Kerr modes with frequency doubling on an infinite chain

The a are boson annihilation operators, with no limit on the numbers n = a†a. H is the sum of h over all shifts of the site numbers. Enclose the ground-state energy per site, e₀, for
  (a) h = −8a₁†a₁ + 3a₁†²a₁² − (3a₁ + 4a₂†²a₁ + h.c.)
  (b) h = 4a₁†a₁ + a₁†²a₁² − (8a₁ + 2a₂†²a₁ + h.c.)
  (c) h = −8a₁†a₁ + 3a₁†²a₁² − (12a₁ + 3a₂†²a₁ + h.c.)
  (d) h = −2a₁†a₁ + a₁†²a₁² − (12a₁ + 3a₂†²a₁ + h.c.)

Bounds are rounded outwards (lower ones down, upper ones up). Percentages come from the rounded numbers as printed.

(a) With |A|² = A†A, put each term that changes the n's into a square:
  (4/3)|3a₁ − a₂²|² = 12a₁†a₁ + (4/3)a₂†²a₂² − (4a₂†²a₁ + h.c.)
  |−3 + a₁|² = 9 + a₁†a₁ − (3a₁ + h.c.)
Since a†²a² = n(n − 1), what is left, up to shifts, is −9 and a function of each whole number n:
  (5/3)n₁(n₁ − 1) − 21n₁ ≥ −77, at n₁ = 7
The squares are nonnegative, so adding all this gives e₀ ≥ −86.

For an upper bound, take coherent states with α = (2.5) in every cell, which replace each a and a† by its α. Then ⟨h⟩ = −8·6.25 + 3·39.0625 − 6·2.5 − 8·15.625 = −72.8125.

Hence −86 ≤ e₀ ≤ −72.8125, a gap of 18% of the trial energy's depth below the vacuum (at 0).

(b) Take
  (2/3)|3a₁ − a₂²|² = 6a₁†a₁ + (2/3)a₂†²a₂² − (2a₂†²a₁ + h.c.)
  (8/3)|−3 + a₁|² = 24 + (8/3)a₁†a₁ − (8a₁ + h.c.)
What is left, up to shifts, is −24 and
  (1/3)n₁(n₁ − 1) − (14/3)n₁ ≥ −56/3, at n₁ = 7
So e₀ ≥ −128/3 ≥ −42.6667.

For an upper bound, take coherent states with α = (2.8) in every cell. Then ⟨h⟩ = 4·7.84 + 61.4656 − 16·2.8 − 4·21.952 = −39.7824.

Hence −42.6667 ≤ e₀ ≤ −39.7824, a gap of 7.3% of the trial energy's depth below the vacuum (at 0).

(c) Take
  (3/2)|2a₁ − a₂²|² = 6a₁†a₁ + (3/2)a₂†²a₂² − (3a₂†²a₁ + h.c.)
  (6/5)|−5 + 2a₁|² = 30 + (24/5)a₁†a₁ − (12a₁ + h.c.)
What is left, up to shifts, is −30 and
  (3/2)n₁(n₁ − 1) − (94/5)n₁ ≥ −343/5, at n₁ = 7
So e₀ ≥ −493/5 = −98.6.

For an upper bound, take coherent states with α = (2.5) in every cell. Then ⟨h⟩ = −8·6.25 + 3·39.0625 − 24·2.5 − 6·15.625 = −86.5625.

Hence −98.6 ≤ e₀ ≤ −86.5625, a gap of 14% of the trial energy's depth below the vacuum (at 0).

(d) Take
  (1/2)|6a₁ − a₂²|² = 18a₁†a₁ + (1/2)a₂†²a₂² − (3a₂†²a₁ + h.c.)
  (12/5)|−5 + a₁|² = 60 + (12/5)a₁†a₁ − (12a₁ + h.c.)
What is left, up to shifts, is −60 and
  (1/2)n₁(n₁ − 1) − (112/5)n₁ ≥ −1311/5, at n₁ = 23
So e₀ ≥ −1611/5 = −322.2.

For an upper bound, take coherent states with α = (5) in every cell. Then ⟨h⟩ = −2·25 + 625 − 24·5 − 6·125 = −295.

Hence −322.2 ≤ e₀ ≤ −295, a gap of 9.2% of the trial energy's depth below the vacuum (at 0).